Quantum bond vibrations in heptalene, C₁₂H₁₀

In a Su–Schrieffer–Heeger model without Coulomb terms, 12 π electrons in all, each of spin ½, move on 12 carbon atoms, bonded along 1–2–3–4–5–6–7–8–9–10–11–12–1, 4–10. The one-electron matrix h has −t on each of the 13 bonds, and each t is the coordinate of its own untruncated oscillator, with the potential (t − 1)²/κ and the quantum ω. In units of an unstrained bond's hopping, κ = 0.6 and ω = 0.05. Enclose the ground energy E, counted from the free oscillators' zero-point energy.

Bounds are rounded outwards (lower ones down, upper ones up), and both terms of a bond's energy are rounded so as to lower it. The tables' gaps come from the printed numbers.

At t = 1, det(x + h) = x(x − 1)(x + 1)(x² − 3)(x³ + x² − 3x − 1)(x⁴ − x³ − 5x² + 3x + 4). The occupied Hückel levels are −2.278, −1.732, −1.481, −1.317, −1.000, 0, which before rounding give −15.618. A Lewis structure that doubles 1–12, 2–3, 4–5, 6–7, 8–9, 10–11, at t = 1.6, gives E ≤ −6·2.6 = −15.6.

At any geometry the electrons' energy is at least −tr|X|, with X = h − μ, and tr|X| ≤ tr(A + XA⁻¹X)/2 for every matrix A > 0. That is quadratic in the t's, so H lies above a set of softened harmonic oscillators. For μ = 0 and a diagonal A, each atom adds −A/2. A bond gains −ct², with c the mean of 1/A on its two atoms, and its ground energy is −c/(1 − κc) + (ω/2)(√(1 − κc) − 1).
A = 2.1, as in McClelland's bound, gives E ≥ −12·1.05 − 13(0.6667 + 0.0039) = −21.3178. Better, take A = 2 on the ten atoms with two bonds and 2.4 on the two atoms with three bonds:
eight bonds of type 2–2: c = 1/2, 1 − κc = 7/10, energy −0.7143 − 0.0041
four bonds of type 2–3: c = 11/24, 1 − κc = 29/40, energy −0.6322 − 0.0038
one bond of type 3–3: c = 5/12, 1 − κc = 3/4, energy −0.5556 − 0.0034
So E ≥ −(10·2 + 2·2.4)/2 − 8·0.7184 − 4·0.636 − 1·0.559 = −21.2502.

From above, relaxing the bonds to t = 1 + κp, with p the bond order, moves the levels to −3.06, −2.39, −2.03, −1.77, −1.41, −0.04, at an elastic cost of 2.912. From the unrounded levels, that determinant gives E ≤ −18.468, and mixing in states with one phonon and one electron–hole pair gives E ≤ −18.494 (30 ms). The unrounded levels' HOMO–LUMO gap goes from 0.311 to 0.506. The tables give upper minus lower bound relative to the upper bound's gain over Hückel, here 2.876. The choice A = |X|, with μ at the Fermi level, makes the inequality exact at one geometry. At the relaxed one its diagonal is 1.72, 1.78, 1.70, 2.03, 1.68, 1.78, 1.72, 1.78, 1.70, 2.03, 1.68, 1.78. The first two rows are worked above, and the last bound is a separate certificate with a full matrix A.
A | E ≥ | gap
a number | −21.3178 | 98%
by number of bonds | −21.2502 | 96%
|X| with every t ≈ 1.36 | no bound: the oscillators are unstable | undefined
|X| at the relaxed geometry | no bound: the oscillators are unstable | undefined
optimized (40 ms) | −18.621 | 4.4%

The optimized A leaves frequencies of 0.23, 0.28, 0.34, 0.43, 0.49, 0.60, 0.60, 0.63, 0.75, 0.77, 0.81, 0.82, 0.86 times ω. Against the determinant it loses 0.153, 11% of that in the potential's minimum and 89% in zero-point energy, while the phonon admixture gains 0.026. Uncertified:
bonds | Hückel p | relaxed t | mean t in the lower bound
1–2, 7–8 | 0.62 | 1.30 | 1.37
1–12, 6–7 | 0.62 | 1.44 | 1.37
2–3, 8–9 | 0.67 | 1.47 | 1.40
3–4, 9–10 | 0.54 | 1.26 | 1.32
4–5, 10–11 | 0.54 | 1.39 | 1.32
4–10 | 0.50 | 1.29 | 1.28
5–6, 11–12 | 0.67 | 1.34 | 1.40

one change | range of relaxed t | E ≥, relaxed A | E ≥, optimized A | E ≤ | gap
ω = 0.03 | as above | unstable | −18.565 | −18.484 | 2.8%
ω = 0.3 | as above | unstable | −19.172 | −18.596 | 19%
ω = 0.5 | as above | unstable | −19.534 | −18.659 | 29%
ω = 1 | as above | unstable | −20.321 | −18.779 | 49%
κ = 0.1 | 1.05 to 1.07 | −16.120 | −16.120 | −16.098 | 4.6%
κ = 0.2 | 1.10 to 1.14 | −16.621 | −16.619 | −16.578 | 4.3%
κ = 0.3 | 1.15 to 1.20 | −17.123 | −17.119 | −17.057 | 4.3%
κ = 1.2 | 1.39 to 2.06 | unstable | −21.745 | −21.553 | 3.2%
κ = 1.5 | 1.45 to 2.36 | unstable | −23.368 | −23.151 | 2.9%